Ising triangular-lattice fragment of five spins with a uniform cavity mode

With Pauli matrices X, Y, Z, and no cut-off on the quanta, whose energy is the unit,
H = h + a†a + gV(a + a†), g = 0.3,
h = X₁ + X₂ + X₃ + X₄ + X₅ − 0.25(Z₁Z₂ + Z₁Z₃ + Z₂Z₃ + Z₃Z₄ + Z₃Z₅ + Z₄Z₅),
V = Z₁ + Z₂ + Z₃ + Z₄ + Z₅.
Enclose the lowest energy E.

Bounds are rounded outwards (lower ones down, upper ones up). Gaps come from the printed numbers.

h has the lowest level −5.106. With |A|² = A†A, dropping |a + gV|² leaves h − 0.09V² ≥ −5.960, where
V² = 5 + 2(Z₁Z₂ + Z₁Z₃ + Z₁Z₄ + Z₁Z₅ + Z₂Z₃ + Z₂Z₄ + Z₂Z₅ + Z₃Z₄ + Z₃Z₅ + Z₄Z₅).
The bound ignores the commutators
C = [h, V] = −2i(Y₁ + Y₂ + Y₃ + Y₄ + Y₅),
D = [V, C] = −4(X₁ + X₂ + X₃ + X₄ + X₅),
C†C = 20 + 8(Y₁Y₂ + Y₁Y₃ + Y₁Y₄ + Y₁Y₅ + Y₂Y₃ + Y₂Y₄ + Y₂Y₅ + Y₃Y₄ + Y₃Y₅ + Y₄Y₅).

Eigenstates have ⟨[H, Va]⟩ = ⟨(C − V)a − gV²⟩ = 0. Adding cg times this and its adjoint turns the square into |a + g(1 − c)V − gcC|², and leaves h − g²[(1 + c²)V² − c(1 − c)D + c²C†C]. Its lowest level, a lower bound on E for any c, is at least −5.842 at c = 0.1, −5.809 at 0.15, −5.793 at 0.2, −5.795 at 0.25 and −5.816 at 0.3 (near the best of eleven values tried, 10 ms in all). For c = 0.2 the operator is
h − 0.0936V² + 0.0144D − 0.0036C†C = −0.54 + 0.9424(X₁ + X₂ + X₃ + X₄ + X₅) − 0.0288(Y₁Y₂ + Y₁Y₃ + Y₁Y₄ + Y₁Y₅ + Y₂Y₃ + Y₂Y₄ + Y₂Y₅ + Y₃Y₄ + Y₃Y₅ + Y₄Y₅) − 0.4372(Z₁Z₂ + Z₁Z₃ + Z₂Z₃ + Z₃Z₄ + Z₃Z₅ + Z₄Z₅) − 0.1872(Z₁Z₄ + Z₁Z₅ + Z₂Z₄ + Z₂Z₅).

The adiabatic bound works with the coordinate q = (a + a†)/2 instead. The zero-point energy of an oscillator of frequency κ gives a†a ≥ (1 − κ²)q² − (1 − κ)/2, and what is left can be minimized at each q. The lowest level of h + 0.6qV is concave in q, so it lies above its chords, and its slope is at most 3 in size. At q = 0, ±0.25, …, ±1.75 it is at least −5.107, −5.219, −5.518, −5.939, −6.439, −6.991, −7.58, −8.196. With κ = 0.2 the worst piece is −4.231 − 2.208q + 0.96q² − 0.4, at q ≈ 1.150, so E ≥ −5.901. A finer and wider grid gives −5.896 at κ = 0.2, and a coherent state at q = 1.125 gives E ≤ −5.443.

Ritz gives −5.372 with 1 quantum, −5.488 with 2, −5.580 with 4 and −5.599001 with 8. From below, E ≥ x if every 32×32 pivot Fₙ = h + n − x − (n + 1)g²VFₙ₊₁⁻¹V is positive, where a completed square shows Fₙ ≥ n/2 for large n. With that and Ritz at 22 quanta, E is in [−5.5990945, −5.5990944] (60 ms). Relative to the shift from h's level (≈ 0.493) the gaps are 73% (square), 39% (commutator) and 60% (adiabatic).

uncertified means | h | V² | D | C†C
lowest level at c = 0 | −4.84 | 12.44 | 16.95 | 7.23
at c = 0.2 | −4.74 | 13.44 | 16.27 | 7.11
Ritz state, with ⟨a†a⟩ ≈ 0.77 | −4.52 | 13.40 | 15.39 | 15.64

As g varies, with the lower bounds on the left:
g | square | commutator (c) | adiabatic (κ) | E | coherent state
0.075 | −5.147 | −5.134 (0.25) | −5.137 (0.94) | [−5.124, −5.123] | −5.106
0.15 | −5.277 | −5.224 (0.25) | −5.235 (0.75) | [−5.182, −5.181] | −5.106
0.225 | −5.527 | −5.412 (0.25) | −5.441 (0.45) | [−5.306, −5.305] | −5.108
0.3 | −5.960 | −5.793 (0.2) | −5.896 (0.2) | [−5.600, −5.599] | −5.443
0.45 | −7.808 | −7.685 (0.1) | −8.006 (0.05) | [−7.549, −7.548] | −7.519
0.6 | −11.246 | −11.180 (0.05) | −11.593 (0.05) | [−11.109, −11.108] | −11.095